Raising a lower bound with dressed operators: 7 electrons in 6 orbitals of the radical C[C](C)N with the three bonds at N each 24° out of plane

The radical C₃H₈N (SMILES C[C](C)N, with its heavy atoms numbered from the left), with the three bonds at N each 24° out of plane. Bond lengths in Å: N–H11, N–H12 1.01. We keep 7 electrons in 6 localized ROHF/6-31G* orbitals of the doublet, and freeze the other 26. Filled in the mean field: 1 = σ(N–H11), 2 = σ(N–H12), 3 = sp(N). Half filled: 4 = p(C2). Empty: 5 = σ*(N–H11), 6 = σ*(N–H12).

Let a_p and b_p remove an up and a down electron from orbital p, and E_pq = a_p†a_q + b_p†b_q. Then H = Σ h_pq E_pq + ½ Σ (pq|rs) (E_pq E_rs − δ_qr E_ps) is defined by these rounded integrals, with h_pq = h_qp and (pq|rs) = (qp|rs) = (rs|pq). Any others are set to zero. That can drop small repulsion integrals, apart from their mean field, which we add to h. With that and the rounding, this H is only a model of the active space. Energies are in millihartree.
h11 = −3763, h22 = −3763, h33 = −3485, h44 = −2116, h55 = −2704, h66 = −2704, h12 = −198, h13 = −139, h14 = 67, h15 = −536, h16 = −36, h23 = −139, h24 = 67, h25 = −36, h26 = −536, h34 = −271, h35 = −15, h36 = −15, h45 = −9, h46 = −9, h56 = 16
(11|11) = 755, (11|22) = 484, (11|33) = 508, (11|44) = 301, (11|55) = 676, (11|66) = 462, (22|22) = 755, (22|33) = 508, (22|44) = 301, (22|55) = 462, (22|66) = 676, (33|33) = 683, (33|44) = 331, (33|55) = 491, (33|66) = 491, (44|44) = 517, (44|55) = 286, (44|66) = 286, (55|55) = 664, (55|66) = 444, (66|66) = 664
(12|12) = 23, (13|13) = 34, (15|15) = 171, (16|16) = 21, (23|23) = 34, (25|25) = 21, (26|26) = 171, (34|34) = 49, (35|35) = 30, (36|36) = 30, (56|56) = 19
(11|12) = 25, (11|13) = 30, (11|14) = −34, (11|15) = 43, (11|16) = 14, (11|23) = −9, (11|24) = −16, (11|25) = 27, (11|26) = 118, (11|34) = 58, (11|35) = 34, (11|36) = −20, (11|45) = 13, (11|46) = −9, (22|12) = 25, (22|13) = −9, (22|14) = −16, (22|15) = 118, (22|16) = 27, (22|23) = 30, (22|24) = −34, (22|25) = 14, (22|26) = 43, (22|34) = 58, (22|35) = −20, (22|36) = 34, (22|45) = −9, (22|46) = 13, (33|13) = 31, (33|15) = 134, (33|16) = −13, (33|23) = 31, (33|25) = −13, (33|26) = 134, (33|34) = 98, (33|56) = −27, (44|13) = −12, (44|14) = 14, (44|15) = 35, (44|23) = −12, (44|24) = 14, (44|26) = 35, (44|34) = −57, (44|45) = −11, (44|46) = −11, (55|12) = 15, (55|13) = 20, (55|14) = −30, (55|15) = 12, (55|24) = −13, (55|25) = 20, (55|26) = 116, (55|34) = 57, (55|35) = 25, (55|36) = −11, (55|45) = 15, (66|12) = 15, (66|14) = −13, (66|15) = 116, (66|16) = 20, (66|23) = 20, (66|24) = −30, (66|26) = 12, (66|34) = 57, (66|35) = −11, (66|36) = 25, (66|46) = 15
(12|15) = 8, (12|16) = 19, (12|25) = 19, (12|26) = 8, (12|56) = 17, (13|15) = 14, (13|34) = 15, (13|35) = 26, (15|26) = 59, (15|34) = 27, (15|45) = −15, (16|25) = 16, (16|56) = 18, (23|26) = 14, (23|34) = 15, (23|36) = 26, (25|56) = 18, (26|34) = 27, (26|46) = −15, (35|36) = −9, (35|45) = 8, (36|46) = 8

E₀ is the lowest energy of this finite-basis H for 7 electrons with total spin 1/2. ⟨H⟩ is linear in the moments γ_pq = ⟨E_pq⟩ and Γ(pq|rs) = ⟨E_pq E_rs⟩ − δ_qr γ_ps, the spin-free one- and two-electron reduced density matrices (RDMs). As H is real, we can take the state to be real, with γ_pq = γ_qp and Γ(pq|rs) = Γ(rs|pq) = Γ(qp|sr). Minimizing ⟨H⟩ over all values of the moments that meet a chosen set of necessary conditions is a semidefinite program, and gives a lower bound (the variational 2-RDM method, or bootstrap).

Our operators are the excitations E_pq, the triplet excitations M_pq = √6 b_p†a_q, the singlet pairs S_pq = b_q a_p + b_p a_q, the triplet pairs T_pq = √6 a_q a_p, the hole pairs S† and T†, and c_p = √2 a_p and c†. The square roots only clear fractions. Averaging a state over all directions of its spin leaves γ and Γ unchanged, so we always do so, for trial states too. Then γ and Γ determine the averages of our operators' products. Normal ordering gives
⟨S_pq†S_rs⟩ = Γ(pr|qs) + Γ(ps|qr)
For holes, add 2δ_pq w_rs + 2δ_rs w_pq − δ_ps w_rq − δ_rq w_ps to each Γ(pq|rs), where w = δ − γ.

The N-representability conditions that we impose are:
- Sum rules, two for the number of electrons and one for the total spin: Σ γ_pp = 7, Σ_r Γ(pq|rr) = 6γ_pq and Σ Γ(pq|qp) = −12.
- Box bounds: 0 ≤ γ_pp ≤ 2, 0 ≤ Γ(pp|qq) ≤ 4, and any other γ is within ±1 and Γ within ±2.
- ⟨A†A⟩ ≥ 0 for each single operator A above.
- The square O†O has ⟨O†O⟩ ≥ 0 for every real combination O of the operators in a chosen basis, so that their moment matrix ⟨A†B⟩ is positive semidefinite. It has a block for each type of operator, and the constant 1 counts as type E. Complete blocks give the P (S, T), Q (S†, T†) and G (E, M) conditions.

This H is small enough to diagonalize, so we do that first. To make a trial state, we take the main kets of the exact lowest state, and optimize and round their amplitudes. This trial state, which we don't normalize, gives an upper bound. In its kets, pq creates the singlet pair a_p†b_q† + a_q†b_p†, pp creates a_p†b_p†, and a lone p creates a_p†.
ψ = 200|11 22 33 4⟩ − 18|11 33 66 4⟩ − 18|22 33 55 4⟩ − 3|11 22 55 4⟩ − 3|11 22 66 4⟩ + 3|11 26 44 3⟩ + 3|15 22 44 3⟩ − 3|15 26 33 4⟩ − 2|11 33 55 4⟩ − 2|11 33 66 2⟩ + 2|12 33 56 4⟩ − 2|22 33 55 1⟩ − 2|22 33 66 4⟩ + 2|33 55 66 4⟩ + |11 22 56 4⟩ − |11 23 66 4⟩ − |12 33 55 4⟩ − |12 33 66 4⟩ − |13 22 55 4⟩
Its energy is U ≈ −14348.610, and its correlation energy, counted from its first ket, is 39. The orbitals hold 1.98, 1.98, 2.00, 1.00, 0.02 and 0.02 electrons. By the gap we mean U minus the lower bound, and by a gain or loss a rise or fall of the lower bound. We also solve with complete blocks beforehand, and use that bound and E₀ to judge our progress and decide when to stop.

We start with these operators in the basis:
Complete blocks: E, M, T, T†
The bound is then −14365.89.

The solver's cost grows with the size of the moment matrix, so here we add dressed operators: fixed combinations of up to 6 terms, each of which takes only one row. To find candidates, we take the matrix that each block would have if it were complete, as 1 − θ times its value at the minimizer plus θ times its value in ψ. We search it for small submatrices with a negative eigenvalue, and round the lowest eigenvectors of the most promising. There are three ways to use each: imposing only its own square, adding it to the basis as one operator, so that it can mix with the others in its block, and adding each of its terms separately. Each way includes the one before. At each step we try each candidate as one operator, and keep the one that gains most. Afterwards we compare the three ways for the winner and a random sample of the others. Choices are made before rounding, and ties or very near ties are broken arbitrarily. Gains, losses and computed bounds follow from the rounded gaps, so a very small gain or loss shows as zero. Moments, matrix entries, weights and other diagnostics are each rounded from unrounded values, so they can disagree in the last digits, or show as zero when small. Numbers are computed in floating point unless they are called proved. Proved bounds are rounded outwards, and the windows between them come from the printed numbers, as do percentages. By the minimizer we mean the optimal moments, taken near their analytic centre if they aren't unique.

The dual solution is a certificate: it writes ⟨H⟩ as the bound plus nonnegative terms, such as weighted squares. A term's slack is its value in ψ, so the slacks add up to the gap and show where the bound, or ψ, falls short. In a tight certificate, an operator's square can therefore have a large weight only if the operator nearly annihilates ψ. A certificate's split into squares isn't unique, so squares that we quote in different places can come from different splits. If a square averages to −v at the minimizer, forcing it up to zero should raise the bound by about kv²/2, where k is its stiffness. A new operator often gains more than that, since it allows other squares too. One extra solve gives the stiffness of every square: 1/k = gᵀ(∇²Φ)⁻¹g, where g is the gradient of that average with respect to the independent moments, and Φ = −μ Σ log det is the interior-point solver's barrier, summed over the blocks and scalar inequalities, at the central path's point with μ = gap/200.

Step 1. The gap is 17.28. We try 8 candidates, and show 5.
Terms with most slack, taking at most one from each block: the square of E33 + 0.79 E55 + 0.79 E66 − 4.43 + … with weight 138 has 2.2; the square of M34 − 0.25 M33 + 0.16 M45 + 0.16 M46 + … with weight 38 has 1.9.
The off-diagonal moments that lower the minimizer's energy most, relative to ψ, are Γ(33|34) = −0.07 (0.00 in ψ; coefficient 196 in ⟨H⟩, counting every term with this moment), Γ(11|34) = −0.11 (0.00 in ψ; coefficient 116 in ⟨H⟩), Γ(22|34) = −0.11 (0.00 in ψ; coefficient 116 in ⟨H⟩) and Γ(15|15) = −0.22 (−0.18 in ψ; coefficient 171 in ⟨H⟩).
The minimizer has γ34 = −0.05 (0.00 in ψ; coefficient −542 in ⟨H⟩) and γ44 = 1.020 (1.001 in ψ). For A = S44† and B = S34†,
⟨A†A⟩ = 4 − 4γ44 + 2Γ(44|44) = 0
⟨A†B⟩ = −2γ34 + 2Γ(34|44) = 0.034, ⟨B†B⟩ = 2 − γ33 − γ44 + Γ(33|44) + Γ(34|43) = 0.014
So O = A − 0.8B has ⟨O†O⟩ = −0.045, against 0.0008 in ψ.
θ | O | ⟨O†O⟩ | in ψ | k | kv²/2 | gain from its square | as one operator | as separate terms
0 | S55 + S66 − 0.8 S44 + 0.2 S11 + 0.2 S22 | −0.46 | 0.087 | 3.1 | 0.33 | 0.25 | 0.25 | 3.02
0.7 | S55 + S66 − 0.9 S44 + 0.1 S11 + 0.1 S22 | −0.39 | 0.008 | 2.7 | 0.21 | 0.17 | 0.17 | 3.02
0 | S33† + S44† | −0.50 | 0.003 | 56 | 7.0 | 4.04 | 4.04 | 4.04
0 | S44† − 0.8 S34† | −0.045 | 0.0008 | 840 | 0.85 | 1.52 | 1.52 | 1.53
0 | S33† + 0.1 S55† | −0.022 | 0.030 | 2000 | 0.48 | 0.36 | 0.36 | 0.49
We keep S33† + S44†. Since S33† puts an electron into the nearly full sp(N), it nearly annihilates ψ, and its square averages to only 0.0020 there.

Step 2. The gap is 13.24. We try 11 candidates, and show 6.
Slack in each block or other part of the certificate, leaving out any that rounds to zero: E 6.8, M 5.7, T† 0.7.
The minimizer has Γ(16|16) = −0.18 (−0.02 in ψ; coefficient 21 in ⟨H⟩) and Γ(25|25) = −0.18 (−0.02 in ψ; coefficient 21 in ⟨H⟩). For A = S11†, B = S22†, C = S55† and D = S66†,
⟨A†A⟩ = 4 − 4γ11 + 2Γ(11|11) = 0.04
⟨A†B⟩ = 2Γ(12|12) = 0.009, ⟨B†B⟩ = 4 − 4γ22 + 2Γ(22|22) = 0.04
⟨A†C⟩ = 2Γ(15|15) = −0.43, ⟨B†C⟩ = 2Γ(25|25) = −0.36, ⟨C†C⟩ = 4 − 4γ55 + 2Γ(55|55) = 3.94
⟨A†D⟩ = 2Γ(16|16) = −0.36, ⟨B†D⟩ = 2Γ(26|26) = −0.43, ⟨C†D⟩ = 2Γ(56|56) = 0.01, ⟨D†D⟩ = 4 − 4γ66 + 2Γ(66|66) = 3.94
So O = A + B + 0.2C + 0.2D has ⟨O†O⟩ = −0.22, against 0.080 in ψ.
θ | O | ⟨O†O⟩ | in ψ | k | kv²/2 | gain from its square | as one operator | as separate terms
0 | S44 − S55 − S66 − 0.2 S11 − 0.2 S22 | −0.69 | 0.089 | 2.0 | 0.48 | 0.34 | 0.34 | 3.08
0 | S44 − 0.9 S66 − 0.8 S55 − 0.2 S22 | −0.42 | 0.082 | 2.9 | 0.26 | 0.21 | 0.21 | 0.47
0 | S11† + S22† + 0.2 S55† + 0.2 S66† | −0.22 | 0.080 | 110 | 2.7 | 2.65 | 2.65 | 3.73
0.7 | S11† + S22† − 0.9 S44† + 0.7 S33† + 0.2 S55† + 0.2 S66† | −0.70 | 0.065 | 1.3 | 0.32 | 0.15 | 5.49 | 5.89
0.7 | S44† − 0.9 S11† − 0.4 S22† − 0.1 S55† | −0.20 | 0.010 | 2.4 | 0.05 | 0.02 | 1.33 | 2.17
0 | S22† + 0.1 S55† + 0.1 S66† | −0.037 | 0.033 | 1500 | 1.0 | 1.09 | 1.09 | 2.19
We keep S11† + S22† − 0.9 S44† + 0.7 S33† + 0.2 S55† + 0.2 S66†. To see why S22† and S66† go together, note that S22†|11 33 66 4⟩ = S66†|11 22 33 4⟩. These kets have amplitudes −18 and 200 in ψ, so they cancel in S22† + 0.09 S66†. Its square averages to 0.00044 in ψ, against 0.033 for S22† alone.

Step 3. The gap is 7.75. We try 9 candidates, and show 5.
Slack by part: E 4.4, M 2.4, S† 0.8, T† 0.2.
Terms with most slack: the square of E33 + 0.77 E15 + 0.77 E26 − 3.6 + … with weight 59 has 0.8; the square of S33† + 0.68 S11† + 0.68 S22† + 0.14 S55† + … with weight 36 has 0.8; the square of M35 + M36 − 0.69 M31 − 0.69 M32 + … with weight 8.3 has 0.6.
Off the diagonal, the energy is lowered most by Γ(33|34) = −0.030 (0.000 in ψ; coefficient 196 in ⟨H⟩), Γ(11|34) = −0.04 (0.00 in ψ; coefficient 116 in ⟨H⟩), Γ(22|34) = −0.04 (0.00 in ψ; coefficient 116 in ⟨H⟩) and Γ(15|15) = −0.195 (−0.178 in ψ; coefficient 171 in ⟨H⟩).
The minimizer has Γ(45|45) = 0.044 (0.00 in ψ; coefficient 0 in ⟨H⟩), Γ(46|46) = 0.044 (0.00 in ψ; coefficient 0 in ⟨H⟩), Γ(44|44) = 0.026, Γ(55|55) = 0.02, Γ(56|56) = 0.000 and Γ(66|66) = 0.02. For O = S44 − 0.7 S55 − 0.7 S66,
⟨O†O⟩ = 2Γ(44|44) + 0.98Γ(55|55) + 0.98Γ(66|66) − 2.8Γ(45|45) − 2.8Γ(46|46) + 1.96Γ(56|56) = 0.052 + 0.020 + 0.020 − 0.123 − 0.123 + 0.000 = −0.154, against 0.045 in ψ.
θ | O | ⟨O†O⟩ | in ψ | k | kv²/2 | gain from its square | as one operator | as separate terms
0 | S44 − 0.7 S55 − 0.7 S66 | −0.15 | 0.045 | 7.5 | 0.08 | 0.09 | 0.09 | 0.09
0.7 | S44 − S55 − S66 − 0.1 S11 − 0.1 S22 | −0.36 | 0.009 | 3.8 | 0.25 | 0.22 | 0.22 | 0.84
0.7 | S55 − 0.9 S44 + 0.5 S66 + 0.1 S11 | −0.19 | 0.018 | 7.4 | 0.13 | 0.13 | 0.13 | 0.19
0 | S11† + S22† + S34† + 0.2 S55† + 0.2 S66† | −0.14 | 0.080 | 49 | 0.48 | 0.52 | 0.86 | 2.71
0.7 | S44† − 0.9 S34† | −0.043 | 0.0009 | 510 | 0.47 | 1.47 | 1.89 | 2.38
We keep S44† − 0.9 S34†. Since S34† puts an electron into the nearly full sp(N), it nearly annihilates ψ, and its square averages to only 0.0005 there.

Step 4. The gap is 5.86. We try 7 candidates, and show 5.
The minimizer has Γ(45|46) = −0.022 (0.000 in ψ; coefficient 0 in ⟨H⟩), Γ(44|44) = 0.010, Γ(55|66) = 0.023 and Γ(56|65) = −0.009. For O = S56 + 0.9 S44,
⟨O†O⟩ = [Γ(55|66) + Γ(56|65)] + 1.62Γ(44|44) + 3.6Γ(45|46) = 0.014 + 0.016 − 0.079 = −0.049, against 0.0056 in ψ.
θ | O | ⟨O†O⟩ | in ψ | k | kv²/2 | gain from its square | as one operator | as separate terms
0 | S55 + S66 − 0.7 S44 + 0.1 S11 + 0.1 S22 | −0.15 | 0.007 | 3.9 | 0.04 | 0.04 | 0.04 | 0.87
0 | S55 + S66 + 0.1 S11 + 0.1 S22 | −0.078 | 0.0056 | 210 | 0.64 | 0.76 | 0.76 | 0.85
0 | S56 + 0.9 S44 | −0.049 | 0.0056 | 9.0 | 0.01 | 0.01 | 0.01 | 0.01
0 | S11† + S22† + 0.5 S44† + 0.1 S55† + 0.1 S66† | −0.076 | 0.0003 | 130 | 0.38 | 0.41 | 0.72 | 0.82
0 | S11† + 0.1 S55† + 0.05 S66† | −0.011 | 0.0068 | 2800 | 0.17 | 0.22 | 0.28 | 0.43
We keep S55 + S66 + 0.1 S11 + 0.1 S22. Note that S66|11 33 66 4⟩ = S22|11 22 33 4⟩. These kets have amplitudes −18 and 200 in ψ, so they cancel in S66 + 0.09 S22. Its square averages to 0.0021 in ψ, against 0.034 for S66 alone.

Step 5. The gap is 5.10. We try 10 candidates, and show 5.
Slack by part: E 2.8, M 1.4, S 0.1, S† 0.5, T† 0.3.
Terms with most slack: the square of E56 − E65 + 0.74 E12 − 0.74 E21 + … with weight 33 has 0.5; the square of S33† + 0.42 S34† + 0.41 S11† + 0.41 S22† + … with weight 72 has 0.40; the square of M33 + 0.78 M35 + 0.78 M36 − 0.73 M31 + … with weight 12 has 0.37.
Off the diagonal, the energy is lowered most by Γ(11|34) = −0.04 (0.00 in ψ; coefficient 116 in ⟨H⟩), Γ(22|34) = −0.04 (0.00 in ψ; coefficient 116 in ⟨H⟩) and Γ(33|34) = −0.018 (0.000 in ψ; coefficient 196 in ⟨H⟩).
The minimizer has Γ(24|44) = −0.005 (0.000 in ψ; coefficient 28 in ⟨H⟩) and γ24 = 0.0038 (0.0008 in ψ; coefficient 134 in ⟨H⟩). For A = S44† and B = S24†,
⟨A†A⟩ = 4 − 4γ44 + 2Γ(44|44) = 0.009
⟨A†B⟩ = −2γ24 + 2Γ(24|44) = −0.017, ⟨B†B⟩ = 2 − γ22 − γ44 + Γ(22|44) + Γ(24|42) = 0.012
So O = A + 0.9B has ⟨O†O⟩ = −0.012, against 0.0053 in ψ.
θ | O | ⟨O†O⟩ | in ψ | k | kv²/2 | gain from its square | as one operator | as separate terms
0 | S44 + 0.7 S56 − 0.6 S55 − 0.6 S66 − 0.1 S11 − 0.1 S22 | −0.10 | 0.021 | 3.9 | 0.02 | 0.01 | 0.01 | 0.13
0 | S11† + S22† + 0.5 S34† + 0.1 S55† + 0.1 S66† | −0.053 | 0.0002 | 190 | 0.27 | 0.29 | 0.37 | 0.42
0.7 | S44† − 0.8 S12† + 0.5 S14† | −0.037 | 0.0031 | 12 | 0.01 | 0.00 | 0.11 | 0.44
0 | S44† + 0.9 S14† | −0.013 | 0.0053 | 830 | 0.07 | 0.09 | 0.24 | 0.43
0 | S44† + 0.9 S24† | −0.012 | 0.0053 | 830 | 0.06 | 0.09 | 0.24 | 0.43
We keep S11† + S22† + 0.5 S34† + 0.1 S55† + 0.1 S66†. Note that S11†|22 33 55 4⟩ = S55†|11 22 33 4⟩. These kets have amplitudes −18 and 200 in ψ, so they cancel in S11† + 0.09 S55†. Its square averages to 0.00044 in ψ, against 0.033 for S11† alone.

Step 6. The gap is 4.73. We try 10 candidates, and show 6.
The minimizer has Γ(14|24) = 0.008 (0.000 in ψ; coefficient 0 in ⟨H⟩) and Γ(14|44) = −0.005 (0.000 in ψ; coefficient 28 in ⟨H⟩). For A = S44†, B = S12† and C = S14†,
⟨A†A⟩ = 4 − 4γ44 + 2Γ(44|44) = 0.007
⟨A†B⟩ = 2Γ(14|24) = 0.016, ⟨B†B⟩ = 2 − γ11 − γ22 + Γ(11|22) + Γ(12|21) = 0.008
⟨A†C⟩ = −2γ14 + 2Γ(14|44) = −0.017, ⟨B†C⟩ = −γ24 + Γ(11|24) + Γ(12|41) = 0.002, ⟨C†C⟩ = 2 − γ11 − γ44 + Γ(11|44) + Γ(14|41) = 0.01
So O = A − 0.7B + 0.6C has ⟨O†O⟩ = −0.030, against 0.0034 in ψ.
θ | O | ⟨O†O⟩ | in ψ | k | kv²/2 | gain from its square | as one operator | as separate terms
0 | S56 + 0.8 S44 | −0.029 | 0.0050 | 7.9 | <0.01 | 0.00 | 0.01 | 0.03
0.7 | S56 + 0.8 S44 − 0.5 S55 − 0.05 S11 + 0.04 S12 | −0.040 | 0.0034 | 5.8 | <0.01 | 0.00 | 0.01 | 0.05
0 | S44† − 0.7 S12† + 0.6 S14† | −0.030 | 0.0034 | 16 | 0.01 | 0.00 | 0.03 | 0.26
0.7 | S44† − 0.7 S12† + 0.5 S24† | −0.027 | 0.0027 | 16 | 0.01 | 0.00 | 0.03 | 0.26
0 | S44† + 0.8 S24† | −0.012 | 0.0040 | 960 | 0.07 | 0.08 | 0.19 | 0.25
0 | S15† + S26† | −0.0088 | 0.0054 | 1200 | 0.05 | 0.03 | 0.21 | 0.21
We keep S15† + S26†.

Step 7. The gap is 4.52. We try 10 candidates, and show 4.
The minimizer has Γ(24|44) = −0.006 (0.000 in ψ; coefficient 28 in ⟨H⟩) and γ24 = 0.0039 (0.0008 in ψ; coefficient 134 in ⟨H⟩). For A = S44† and B = S24†,
⟨A†A⟩ = 4 − 4γ44 + 2Γ(44|44) = 0.006
⟨A†B⟩ = −2γ24 + 2Γ(24|44) = −0.019, ⟨B†B⟩ = 2 − γ22 − γ44 + Γ(22|44) + Γ(24|42) = 0.015
So O = A + 0.8B has ⟨O†O⟩ = −0.015, against 0.0040 in ψ.
θ | O | ⟨O†O⟩ | in ψ | k | kv²/2 | gain from its square | as one operator | as separate terms
0 | S56 + 0.9 S44 − 0.6 S55 − 0.1 S11 − 0.04 S33 | −0.043 | 0.018 | 4.1 | <0.01 | 0.01 | 0.02 | 0.19
0.7 | S56 + 0.8 S44 − 0.5 S55 − 0.05 S11 + 0.04 S12 | −0.040 | 0.0034 | 5.7 | <0.01 | 0.01 | 0.01 | 0.04
0 | S44† + 0.8 S24† | −0.015 | 0.0040 | 1100 | 0.12 | 0.12 | 0.24 | 0.29
0.7 | S44† − 0.8 S12† + 0.4 S14† + 0.4 S24† | −0.044 | 0.0024 | 11 | 0.01 | 0.01 | 0.06 | 0.54
We keep S44† + 0.8 S24†.

Step 8. The gap is 4.28. We try 10 candidates, and show 5.
The minimizer has Γ(14|44) = −0.006 (0.000 in ψ; coefficient 28 in ⟨H⟩) and γ14 = 0.004 (0.001 in ψ; coefficient 134 in ⟨H⟩). For A = S44† and B = S14†,
⟨A†A⟩ = 4 − 4γ44 + 2Γ(44|44) = 0.007
⟨A†B⟩ = −2γ14 + 2Γ(14|44) = −0.020, ⟨B†B⟩ = 2 − γ11 − γ44 + Γ(11|44) + Γ(14|41) = 0.019
So O = A + 0.7B has ⟨O†O⟩ = −0.012, against 0.0030 in ψ.
θ | O | ⟨O†O⟩ | in ψ | k | kv²/2 | gain from its square | as one operator | as separate terms
0.7 | S44 + 0.9 S56 − 0.8 S66 − 0.1 S22 | −0.10 | 0.012 | 3.3 | 0.02 | 0.01 | 0.02 | 0.05
0 | S44 + 0.9 S56 − 0.5 S66 | −0.076 | 0.015 | 4.6 | 0.01 | 0.01 | 0.01 | 0.05
0 | S23† + 0.9 S44† | −0.029 | 0.0010 | 9.1 | <0.01 | 0.00 | 0.08 | 0.12
0 | S44† + 0.7 S14† | −0.012 | 0.0030 | 1300 | 0.09 | 0.10 | 0.24 | 0.29
0 | S34† − 0.6 S44† | −0.00093 | 0.00059 | 12000 | 0.01 | 0.00 | 0.05 | 0.05
We keep S44† + 0.7 S14†.

Step 9. The gap is 4.04. We try 7 candidates, and show 4.
The minimizer has Γ(45|46) = −0.029 (0.000 in ψ; coefficient 0 in ⟨H⟩), Γ(44|44) = 0.010, Γ(46|46) = 0.01, Γ(55|66) = 0.014, Γ(56|65) = −0.006, Γ(56|66) = 0.00 and Γ(66|66) = 0.02. For O = S56 + 0.9 S44 − 0.2 S66,
⟨O†O⟩ = [Γ(55|66) + Γ(56|65)] + 1.62Γ(44|44) + 0.08Γ(66|66) + 3.6Γ(45|46) − 0.8Γ(56|66) − 0.72Γ(46|46) = 0.008 + 0.016 + 0.002 − 0.104 + 0.000 − 0.007 = −0.085, against 0.0073 in ψ.
θ | O | ⟨O†O⟩ | in ψ | k | kv²/2 | gain from its square | as one operator | as separate terms
0 | S56 + 0.9 S44 − 0.2 S66 | −0.085 | 0.0073 | 5.7 | 0.02 | 0.01 | 0.03 | 0.05
0.7 | S56 + 0.8 S44 − 0.1 S66 | −0.075 | 0.0055 | 7.5 | 0.02 | 0.01 | 0.03 | 0.05
0.7 | S44† + 0.8 S13† + 0.8 S23† | −0.095 | 0.0012 | 5.7 | 0.03 | 0.02 | 0.07 | 0.16
0 | S22† + 0.6 S13† + 0.5 S14† − 0.5 S24† + 0.1 S66† | −0.011 | 0.0055 | 530 | 0.03 | 0.03 | 0.04 | 0.12
We keep S44† + 0.8 S13† + 0.8 S23†.

Step 10. The gap is 3.97. We try 10 candidates, and show 5.
The minimizer has Γ(45|46) = −0.026 (0.000 in ψ; coefficient 0 in ⟨H⟩), Γ(44|44) = 0.009, Γ(55|66) = 0.01 and Γ(56|65) = −0.01. For O = S56 + 0.9 S44,
⟨O†O⟩ = [Γ(55|66) + Γ(56|65)] + 1.62Γ(44|44) + 3.6Γ(45|46) = 0.000 + 0.015 − 0.094 = −0.079, against 0.0056 in ψ.
θ | O | ⟨O†O⟩ | in ψ | k | kv²/2 | gain from its square | as one operator | as separate terms
0 | S56 + 0.9 S44 | −0.079 | 0.0056 | 6.0 | 0.02 | 0.02 | 0.03 | 0.05
0 | S44 + 0.9 S56 − 0.4 S66 − 0.2 S55 | −0.085 | 0.015 | 5.3 | 0.02 | 0.02 | 0.03 | 0.06
0.7 | S44† − 0.6 S36† − 0.4 S12† + 0.4 S24† − 0.4 S34† + 0.3 S14† | −0.010 | 0.0010 | 26 | <0.01 | 0.01 | 0.02 | 0.12
0.7 | S44† − 0.9 S35† − 0.7 S34† + 0.4 S14† | −0.0079 | 0.0012 | 370 | 0.01 | 0.02 | 0.02 | 0.10
0 | S35† − 0.9 S44† − 0.8 S14† | −0.0068 | 0.0028 | 390 | 0.01 | 0.01 | 0.02 | 0.10
We keep S56 + 0.9 S44.

With 10 dressed operators, the bound is −14352.55 and the gap is 3.94. We stop here to keep the program small. The operators' squares alone would leave a gap of 7.50, and their separate terms (19 operators) would leave 3.83.
For comparison, a greedy search with up to 10 plain operators picks these, with the gap after each: S33† and S44† → 13.24; S11†, S22†, S55† and S66† → 7.35; S34† → 5.04; S14† → 4.81; S24† → 4.62; S15† → 4.50.

Completing every block, which gives all of P, Q and G, would leave a gap of 3.10. Adding the T1 and T2 conditions as well, ⟨O†O + OO†⟩ ≥ 0 for every cubic O, would leave 0.723.

The sum-of-squares certificate for the conditions that we chose, rounded to rational numbers and verified in exact arithmetic, proves E₀ ≥ −14352.55. These are some of its main squares:
weight | operator | slack
462 | E26 + 0.17 E15 + 0.16 E11 − 0.71 + … | 0.26
449 | E15 + 0.16 E22 + 0.16 E66 − 0.61 + … | 0.23
132 | E11 + 0.96 E55 + 0.45 E31 − 2.51 + … | 0.31
131 | E22 + 0.96 E66 + 0.44 E32 − 2.41 + … | 0.32
100 | M15 + 0.23 M26 + 0.17 M55 + 0.11 M35 + … | 0.08
95 | M26 + 0.19 M66 + 0.13 M31 − 0.11 M32 + … | 0.08
The sum E22 + E66 counts the electrons in σ(N–H12) and σ*(N–H12) together, and that number fluctuates much less than its parts: its variance is 0.0020 in ψ, against 0.035 for E22 alone.

With the trial state, we have proved −14352.55 ≤ E₀ ≤ −14348.61, a window of 3.94, or 10% of ψ's correlation energy. Our earlier diagonalization gave E₀ ≈ −14349.15, so the lower bound is off by 3.40 and the upper by 0.54.